Ising model on the three-layer fcc(111) film, with J₁, J₁′, J₁″, J₃ and h

The infinite three-layer fcc(111) film consists of the integer points (x, y, z) with x − y ≡ z mod 3 and z = 0, 2 (type A) or 1 (type B), with metric R² = x² + xy + y² + 2z². Each site has a spin σ = ±1, and H = Σ J σᵢσⱼ − Σ h σᵢ, counting each pair once, with couplings labelled by symmetry class.

class | R² | example | pairs per site
1 | 3 | (0,0,0) to (1,1,0), A–A | 2
1′ | 3 | (0,0,0) to (1,0,1), A–B | 2
1″ | 3 | (1,0,1) to (0,2,1), B–B | 1
3 | 9 | (0,0,0) to (2,1,1), A–B | 4

Bound the ground-state energy per site, E₀, for (J₁, J₁′, J₁″, J₃, h) = (12, 10, 5, 3, 41), (5, −5, 1, 1, 1), (20, 16, 13, −14, 60) and (5, 1, 2, −1, 4).

With spatial averages M = ⟨σ⟩ and C = ⟨σᵢσⱼ⟩, the energy per site is E = 2J₁C₁ + 2J₁′C₁′ + J₁″C₁″ + 4J₃C₃ − (2/3)hM_A − (1/3)hM_B. An inequality that holds in every state of a small cluster can be averaged over all the cluster's symmetry images. That makes it a linear constraint on these moments in any configuration, periodic or not. Below, a, b, c, … are the values on a cluster's sites, in order, and brackets give the classes of their pairs. Each step adds a constraint that the last optimum violates, and minimizes E again. The steps were picked from a wider search, with the final certificate known.

For (12, 10, 5, 3, 41), E = −(82/3)M_A − (41/3)M_B + 24C₁ + 20C₁′ + 5C₁″ + 12C₃. Term by term, E ≥ −102 at the moments (M_A, M_B, C₁, C₁′, C₁″, C₃) = (1, 1, −1, −1, −1, −1).
On the pair a (0,0,0), b (1,1,0) [types AA; in class 1], L₁ = ⟨(1−a)(1−b)⟩ = 1 − 2M_A + C₁ ≥ 0. It was −2 at the last optimum; now linear programming gives E ≥ −224/3 at (0, 1, −1, −1, −1, −1).
On (0,0,0), (2,1,1) [types AB; in class 3], L₂ = ⟨(1−a)(1−b)⟩ = 1 − M_A − M_B + C₃ ≥ 0. It was −1; now E ≥ −188/3 at (0, 1, −1, −1, −1, 0).
On (1,0,1), (0,2,1) [types BB; in class 1″], L₃ = ⟨(1−a)(1−b)⟩ = 1 − 2M_B + C₁″ ≥ 0. It was −2; now E ≥ −61 at (0, 0, −1, −1, −1, −1).
On the equilateral triangle a (1,0,1), b (2,1,1), c (0,2,1) [types BBB; all pairs in class 1″], ⟨(a+b+c)²⟩ = 3 + 6C₁″ ≥ 1, as the sum is odd, so L₄ = 1 + 3C₁″ ≥ 0. It was −2; now E ≥ −524/9 at (0, 1/3, −1, −1, −1/3, −2/3).
On the regular tetrahedron a (2,−1,0), b (0,0,0), c (1,1,0), d (1,0,1) [types AAAB; ab, ac, bc in class 1; ad, bd, cd in 1′], ⟨(a+b+c+d−1)²⟩ = 5 − 6M_A − 2M_B + 6C₁ + 6C₁′ ≥ 1, so L₅ = 2 − 3M_A − M_B + 3C₁ + 3C₁′ ≥ 0. It was −13/3; now E ≥ −31 at (0, 0, −1, 1/3, −1/3, −1).
On the tetrahedron a (0,0,0), b (1,1,0), c (−1,2,0), d (0,−1,1) [types AAAB; ab, ac, bc in 1; ad in 1′; bd, cd in 3], ⟨(a+b+c+d−1)²⟩ = 5 − 6M_A − 2M_B + 6C₁ + 2C₁′ + 4C₃ ≥ 1, so L₆ = 2 − 3M_A − M_B + 3C₁ + C₁′ + 2C₃ ≥ 0. It was −8/3; now E ≥ −238/9 at (−1/3, 1/3, 1/9, −1, −1/3, −1).
On the rhombus a (0,0,0), b (1,1,0), c (0,−1,1), d (1,0,1) [types AABB; ab in 1; ac, ad, bd in 1′; cd in 1″; bc in 3], ⟨(a+b+c+d−1)²⟩ = 5 − 4M_A − 4M_B + 2C₁ + 6C₁′ + 2C₁″ + 2C₃ ≥ 1, so L₇ = 2 − 2M_A − 2M_B + C₁ + 3C₁′ + C₁″ + C₃ ≥ 0. It was −20/9; now E ≥ −568/27 at (4/9, 1/3, −1/9, 0, −1/3, 0).
On the tetrahedron a (0,0,0), b (3,−1,1), c (1,0,1), d (2,1,1) [types ABBB; ac in 1′; bc, bd, cd in 1″; ab, ad in 3], ⟨(a+b+c+d−1)²⟩ = 5 − 2M_A − 6M_B + 2C₁′ + 6C₁″ + 4C₃ ≥ 1, so L₈ = 2 − M_A − 3M_B + C₁′ + 3C₁″ + 2C₃ ≥ 0. It was −4/9; now E ≥ −62/3 at (1/2, 0, 0, −1/6, −1/3, −1/6).
The certificate is E + 62/3 = (1/2)L₁ + (1/6)L₄ + 3L₅ + (25/6)L₆ + 2L₇ + (5/6)L₈, in which no term is negative. From above, a search of periodic cells suggests σ = −1 only at (0,0,0), (1,0,1), (0,2,1), (2,0,2), with periods (2,2,0), (−2,4,0) (12-site cell). Per cell 12 of 24, 14 of 24, 8 of 12 and 28 of 48 pairs are antiparallel, which matches the optimum, so E₀ = −62/3.
Relative to the ordering energy (a uniformly random configuration’s energy minus this one’s), 62/3, the gap went 394%, 261%, 203%, 195%, 182%, 50%, 28%, 1.8%, 0, and dropping one constraint reopens it to 1.6% (L₁), 1.6% (L₄), 31% (L₅), 45% (L₆), 13% (L₇) or 1.8% (L₈). As M_B = (1/2)L₄ − (5/8)L₅ + (3/8)L₆ + (3/4)L₇ − (3/4)L₈, any configuration within ε of E₀ has −(9/10)ε ≤ M_B ≤ 3ε.

For (5, −5, 1, 1, 1), E = −(2/3)M_A − (1/3)M_B + 10C₁ − 10C₁′ + C₁″ + 4C₃. With L₁ to L₈, E ≥ −287/12 at (−3/4, 1/4, −1, 1, −1/3, −1).
On (0,0,0), (1,1,0), (1,0,1) [types AAB; ab in 1; ac, bc in 1′], (a+b−c)² ≥ 1 gives L₉ = 1 + C₁ − 2C₁′ ≥ 0. It was −2; now E ≥ −41/3 at (−1, 0, −1, 0, −1/3, −1).
On (0,0,0), (−1,2,0), (2,1,1) [types AAB; ab in 1; ac, bc in 3], (a+b+c)² ≥ 1 gives L₁₀ = 1 + C₁ + 2C₃ ≥ 0. It was −2; now E ≥ −274/27 at (−4/9, 1/3, −1, 0, −1/3, 0).
On (2,−1,0), (0,0,0), (1,1,0) [types AAA; all pairs in class 1], (a+b+c)² ≥ 1 gives L₁₁ = 1 + 3C₁ ≥ 0. It was −2; now E ≥ −17/2 at (1/6, 1/6, −1/3, 1/3, −1/3, −1/3).
On the sites of L₅, ⟨(a+b+c−d−1)²⟩ = 5 − 6M_A + 2M_B + 6C₁ − 6C₁′ ≥ 1, so L₁₂ = 2 − 3M_A + M_B + 3C₁ − 3C₁′ ≥ 0. It was −1/3; now E ≥ −76/9 at (1/15, 1/5, −1/3, 1/3, −1/3, −1/3).
On the regular tetrahedron a (0,0,0), b (0,−1,1), c (1,0,1), d (−1,1,1) [types ABBB; ab, ac, ad in 1′; bc, bd, cd in 1″], ⟨(b+c+d−a−1)²⟩ = 5 + 2M_A − 6M_B − 6C₁′ + 6C₁″ ≥ 1, so L₁₃ = 2 + M_A − 3M_B − 3C₁′ + 3C₁″ ≥ 0. It was −8/15; now E ≥ −25/3 at (0, 0, −1/3, 1/3, −1/3, −1/3).
The certificate is E + 25/3 = (1/8)L₄ + (17/4)L₉ + 2L₁₀ + (23/24)L₁₁ + (7/24)L₁₂ + (5/24)L₁₃. Take σ = −1 only where y ≡ 0, 1 mod 4 (12-site cell). Per cell 16 of 24, 8 of 24, 8 of 12 and 32 of 48 pairs are antiparallel, which matches the optimum, so E₀ = −25/3.
Relative to the ordering energy, 25/3, the gap went 187%, 64%, 22%, 2.0%, 1.3%, 0, and dropping one constraint reopens it to 3.0% (L₄), 68% (L₉), 30% (L₁₀), 22% (L₁₁), 1.9% (L₁₂) or 1.3% (L₁₃). For general couplings the multipliers are (8J₁″ − 5h)/24 on L₄, (−4J₁′ − 3h)/4 on L₉, 2J₃ on L₁₀, (16J₁ + 8J₁′ − 16J₃ − h)/24 on L₁₁, 7h/24 on L₁₂ and 5h/24 on L₁₃. Varying h alone, the proof holds for 0 ≤ h ≤ 8/5.

For (20, 16, 13, −14, 60), E = −40M_A − 20M_B + 40C₁ + 32C₁′ + 13C₁″ − 56C₃. With L₁ to L₁₃, E ≥ −811/9 at (1/3, 1/3, −1/3, 1/9, −1/3, 1).
On the sites of L₁₀, (a+b−c)² ≥ 1 gives L₁₄ = 1 + C₁ − 2C₃ ≥ 0. It was −4/3; now E ≥ −707/9 at (1, −1/3, 1, −7/9, −1/3, 1).
On (0,0,0), (1,0,1) [types AB; in class 1′], L₁₅ = ⟨(1−a)(1−b)⟩ = 1 − M_A − M_B + C₁′ ≥ 0. It was −4/9; now E ≥ −217/3 at (1, −1, 1, −1, −1/3, 1).
On (−2,1,0), (1,0,1), (0,2,1) [types ABB; bc in 1″; ab, ac in 3], (b+c−a)² ≥ 1 gives L₁₆ = 1 + C₁″ − 2C₃ ≥ 0. It was −4/3; now E ≥ −58 at (1/2, 1/2, 0, 0, 0, 1/2).
On a (0,0,0), b (−2,1,0), c (1,1,0), d (−1,2,0), e (0,3,0), f (1,0,1), g (−1,1,1), k (0,2,1) [types AAAAABBB], add these lines, whose means follow the arrows:
  −2(b + e) − 4d − 5(a + c) → −18M_A
  −2(f + g + k) → −6M_B
  2(ab + ac + ad + cd + ce) + bd + de → 12C₁
  2(ag + bg + ck + ek) + af + cf + dg + dk → 12C₁′
  fg + fk − 2gk → 0, in class 1″
  −(bf + ef) − 2(bk + eg) → −6C₃
Over 2⁸ states the least sum is −14, so L₁₇ = 7 − 9M_A − 3M_B + 6C₁ + 6C₁′ − 3C₃ ≥ 0. It was −1/2; now E ≥ −170/3 at (1/3, 1/2, 0, −1/6, 0, 1/2).
On the sites of L₁₃, ⟨(a+b+c+d−1)²⟩ = 5 − 2M_A − 6M_B + 6C₁′ + 6C₁″ ≥ 1, so L₁₈ = 2 − M_A − 3M_B + 3C₁′ + 3C₁″ ≥ 0. It was −1/3; now E ≥ −1175/21 at (3/7, 11/21, 1/21, −1/21, 1/21, 11/21).
On a (0,0,0), b (1,1,0), c (−1,2,0), d (0,−1,1), e (1,0,1), f (−1,1,1), g (0,2,1) [types AAABBBB], add:
  −(b + c) − 6a → −8M_A
  −4d − 5(e + f) − 6g → −20M_B
  2bc − (ab + ac) → 0, in class 1
  4ad + 3(ae + af) + 2(bg + cg) → 14C₁′
  3(de + df) + 2(ef + eg + fg) → 12C₁″
  −3(bd + cd) → −6C₃
  2ag − (bf + ce) → 0, in a further class 2, with R² = 6
Over 2⁷ states the least sum is −16, so L₁₉ = 8 − 4M_A − 10M_B + 7C₁′ + 6C₁″ − 3C₃ ≥ 0. It was −4/7; now E ≥ −503/9 at (1/3, 1/3, 1/9, −1/3, 1/9, 5/9).
The certificate is E + 503/9 = (46/3)L₁₄ + (5/9)L₁₅ + (19/3)L₁₆ + (37/9)L₁₇ + 2L₁₈ + (1/9)L₁₉. Take σ = −1 only where x − y ≡ 0, 4, 8 mod 9 (9-site cell). Per cell 8 of 18, 12 of 18, 4 of 9 and 8 of 36 pairs are antiparallel, which matches the optimum, so E₀ = −503/9.
Relative to the ordering energy, 503/9, the gap went 61%, 41%, 29%, 3.8%, 1.4%, 0.11%, 0, and dropping one constraint reopens it to 32% (L₁₄), 15% (L₁₆), 3.5% (L₁₇), 0.032% (L₁₈) or 0.11% (L₁₉). Dropping just L₁₅ costs nothing. The simpler choice of σ = +1 everywhere has moments (1, 1, 1, 1, 1, 1), so the certificate's nonzero terms are L₁₇ = 4, L₁₈ = 4 and L₁₉ = 4, and it lies (37/9)·4 + 2·4 + (1/9)·4 = 224/9 above the lower bound.

For (5, 1, 2, −1, 4), E = −(8/3)M_A − (4/3)M_B + 10C₁ + 2C₁′ + 2C₁″ − 4C₃. With L₁ to L₁₉, E ≥ −58/9 at (1/3, 1/3, −1/3, 1/9, −1/3, 1/3).
On a (2,−1,0), b (0,0,0), c (−2,1,0), d (1,1,0), e (−1,2,0), f (0,3,0), g (1,0,1), k (−1,1,1), l (0,2,1) [types AAAAAABBB], add:
  −2(b + d + e) → −6M_A
  −2(g + k + l) → −6M_B
  2(bd + be + de) + ab + ad + bc + ce + df + ef → 12C₁
  bg + bk + dg + dl + ek + el → 6C₁′
  2(gk + gl + kl) → 6C₁″
  −(ak + al + cg + cl + fg + fk) → −6C₃
Over 2⁹ states the least sum is −10, so L₂₀ = 5 − 3M_A − 3M_B + 6C₁ + 3C₁′ + 3C₁″ − 3C₃ ≥ 0. It was −2/3; now E ≥ −56/9 at (1/3, 0, −1/3, 0, −1/3, 1/3).
On a (0,0,0), b (3,0,0), c (1,1,0), d (−1,2,0), e (2,2,0), f (0,3,0), g (1,0,1), k (2,1,1), l (0,2,1), m (1,3,1) [types AAAAAABBBB], add:
  −3(b + d) − 5(c + e + f) → −21M_A
  3g − 2(k + l + m) → −3M_B
  6be + 5(ce + cf + ef) + 3(ad + bc + cd + df) → 33C₁
  5ek + 2(ck + cl + em + fl + fm) − 3(cg + dl) → 9C₁′
  5(kl + km + lm) → 15C₁″
  −3(ak + bl + bm + dm + eg + fg) − 6dk → −24C₃
  2(cm + el + fk) − 3(bg + dg) → 0, in class 2
  3bf − 3ab → 0, in a further class 3′, with R² = 9
  3bd − 3ae → 0, in a further class 4, with R² = 12
Over 2¹⁰ states the least sum is −27, so L₂₁ = 9 − 7M_A − M_B + 11C₁ + 3C₁′ + 5C₁″ − 8C₃ ≥ 0. It was −4/3; now E ≥ −6 at (0, 0, −1/3, −1/3, −1/3, 1/3).
The certificate is E + 6 = (2/15)L₅ + (5/3)L₁₁ + (4/5)L₁₄ + (1/15)L₁₈ + (4/15)L₂₀ + (1/5)L₂₁. Take σ = −1 only where y + 2z ≡ 0, 1 mod 4 (12-site cell). Per cell 16 of 24, 16 of 24, 8 of 12 and 16 of 48 pairs are antiparallel, which matches the optimum, so E₀ = −6.
Relative to the ordering energy, 6, the gap went 7.4%, 3.7%, 0, and dropping one constraint reopens it to 2.5% (L₅), 54% (L₁₁), 7.4% (L₁₄), 1.6% (L₂₀) or 3.7% (L₂₁). Dropping just L₁₈ costs nothing. As C₁″ = −1/3 − (1/5)L₅ + (1/3)L₁₁ − (1/5)L₁₄ + (2/5)L₁₈ − (2/5)L₂₀ + (1/5)L₂₁, any configuration within ε of E₀ has −1/3 − (3/2)ε ≤ C₁″ ≤ −1/3 + 6ε.

The searches whose results were kept took 2 s.